Weighted Anderson clusters for the spin-½ Heisenberg distorted diamond chain

Each cell n ∈ ℤ has spins aₙ, bₙ and cₙ of length ½ (ħ = 1), and

H = Σₙ [aₙ·bₙ + cₙ·aₙ₊₁ + 0.5 bₙ·cₙ + 0.75 (aₙ·cₙ + bₙ·aₙ₊₁)].

Bound the ground-state energy per cell, e, by sharing each coupling among its copies in a finite cluster, equally and then optimally.

Gaps come from the printed, rounded bounds.

If the translates of K add up to H, then e is at least K's lowest level. All bounds are verified and rounded outwards. On the consecutive sites a₁, b₁, c₁, a₂ (written a₁…a₂), equal shares give

K = a₁·b₁ + c₁·a₂ + (1/2) b₁·c₁ + (3/4) (a₁·c₁ + b₁·a₂).

For total spin 0, with a₁ + b₁ of length 0 or 1, the matrix is [[−3/2, −√3/4], [−√3/4, −1/2]]. The sectors of K begin at −(4 + √7)/4 ≈ −1.6614 for total spin 0 (2 multiplets), −0.75 for 1 (3) and 1 for 2 (1). So e ≥ −1.662.

On a₁…b₂, equal shares give

K = (1/2) (a₁·b₁ + a₂·b₂ + b₁·c₁) + c₁·a₂ + (3/4) (a₁·c₁ + b₁·a₂).

The sectors of K begin at −1.434 for total spin ½ (5 multiplets), −0.737 for 3/2 (4) and 1 for 5/2 (1). So e ≥ −1.434.

The lowest multiplet has ⟨a₁·b₁⟩ = −0.47 and ⟨a₂·b₂⟩ = −0.25. To first order, moving part of a positive coupling to a copy with a higher mean raises the level. Optimizing and rounding gives

K = 0.4 a₁·b₁ + 0.6 a₂·b₂ + c₁·a₂ + 0.5 b₁·c₁ + 0.75 a₁·c₁ + 0.75 b₁·a₂.

The sectors of K begin at −1.4192 for total spin ½, −0.763 for 3/2 and 1 for 5/2. So e ≥ −1.420.

Matrix-product states of bond dimension χ give e ≤ −1.107 (χ = 2), −1.1634 (χ = 4) and −1.1637 (χ = 8 to 48). For 13 of the 29 clusters tried, picked by their results, the table has the lower bound with equal shares, that level's total spin, and the bound with optimized shares. A gap is the distance to −1.1637 as a fraction of |e| ≈ 1.1637.

cluster | spins | states | equal shares | total spin | gap | optimized | gap | time
a₁…a₂ | 4 | 16 | −1.662 | 0 | 43% | −1.662 | 43% | 0.01 s
b₁…c₂ | 5 | 32 | −1.201 | 3/2 | 3.2% | −1.201 | 3.2% | 0.01 s
a₁…c₂ | 6 | 64 | −1.466 | 0 | 26% | −1.200 | 3.1% | 0.03 s
b₁…b₃ | 7 | 128 | −1.318 | ½ | 13% | −1.196 | 2.8% | 0.05 s
b₁…c₃ | 8 | 256 | −1.183 | 2 | 1.7% | −1.181 | 1.5% | 0.2 s
a₁…c₃ | 9 | 512 | −1.314 | ½ | 13% | −1.181 | 1.5% | 0.2 s
b₁…b₄ | 10 | 1024 | −1.237 | 1 | 6.3% | −1.179 | 1.3% | 0.5 s
a₁…b₄ | 11 | 2048 | −1.251 | 3/2 | 7.5% | −1.179 | 1.3% | 0.9 s
b₁…c₄ | 11 | 2048 | −1.177 | 5/2 | 1.1% | −1.1735 | 0.84% | 3 s
c₁…a₅ | 11 | 2048 | −1.251 | 3/2 | 7.5% | −1.179 | 1.3% | 1 s
a₁…c₄ | 12 | 4096 | −1.264 | 1 | 8.6% | −1.1732 | 0.82% | 6 s
b₁…b₅ | 13 | 8192 | −1.212 | 3/2 | 4.2% | −1.1722 (unconverged) | 0.73% | 8 s
b₁…c₅ | 14 | 16384 | −1.1731 | 3 | 0.81% | −1.1703 (unconverged) | 0.57% | 20 s

So −1.1703 ≤ e ≤ −1.1637. The lower bound comes from the row b₁…c₅, by a separate certificate that is not printed. The cluster a₁…b₄, which cuts c₀·a₁, b₀·a₁ on the left and b₄·c₄, a₄·c₄, b₄·a₅ on the right, leaves an optimized gap of 0.0153, which is 1.6 times the 0.0098 of b₁…c₄, which cuts a₁·b₁, a₁·c₁ on the left and c₄·a₅, b₄·a₅ on the right. On b₁…c₄ optimizing gains 0.0035. With the rest kept equal, reweighting aₙ·bₙ and cₙ·aₙ₊₁ alone recovers 24% of the unrounded gain; bₙ·cₙ alone, 2%; aₙ·cₙ and bₙ·aₙ₊₁ alone, 16% (separate gains need not add up).

On a₁…c₄, the rounded shares below, listed from left to right, prove e ≥ −1.1733. This cluster's −1.1732 in the table above uses the shares before rounding. At the optimum, some state of the lowest level gives all copies of a term one mean. The means are uncertified.

term | copies' means at equal shares | new shares | common mean at the optimum | trial state
aₙ·bₙ | −0.61, −0.34, −0.36, −0.11 | 0.02, 0.27, 0.48, 0.23 | −0.420 | −0.422
cₙ·aₙ₊₁ | −0.50, −0.48, −0.61 | 0.26, 0.48, 0.26 | −0.422 | −0.422
bₙ·cₙ | 0.23, 0.24, 0.22, −0.73 | −0.14, 0.27, 0.28, 0.09 | 0.241 | 0.240
aₙ·cₙ | −0.35, −0.23, −0.22, 0.09 | −0.01, 0.22, 0.37, 0.17 | −0.300 | −0.293
bₙ·aₙ₊₁ | −0.30, −0.32, −0.34 | 0.16, 0.37, 0.22 | −0.302 | −0.293

Periodic rings have the uncertified energies per cell −1.1698 for 3 cells (inside [−1.1703, −1.1637]), −1.1651 for 4 (inside) and −1.1641 for 5 (inside).

With coupling J on aₙ·cₙ and bₙ·aₙ₊₁, the cluster a₁…b₂ has these rounded best shares. The upper bounds use χ ≤ 16.

J | equal-share bound | shares of aₙ·bₙ | e ≥ | e ≤
0.375 | −1.197 | 0.25, 0.75 | −1.102 | −1.048
1.125 | −1.870 | 5/12, 7/12 | −1.866 | −1.423
1.5 | −2.376 | 0.45, 0.55 | −2.374 | −1.734
2.25 | −3.451 | 0.45, 0.55 | −3.451 | −2.420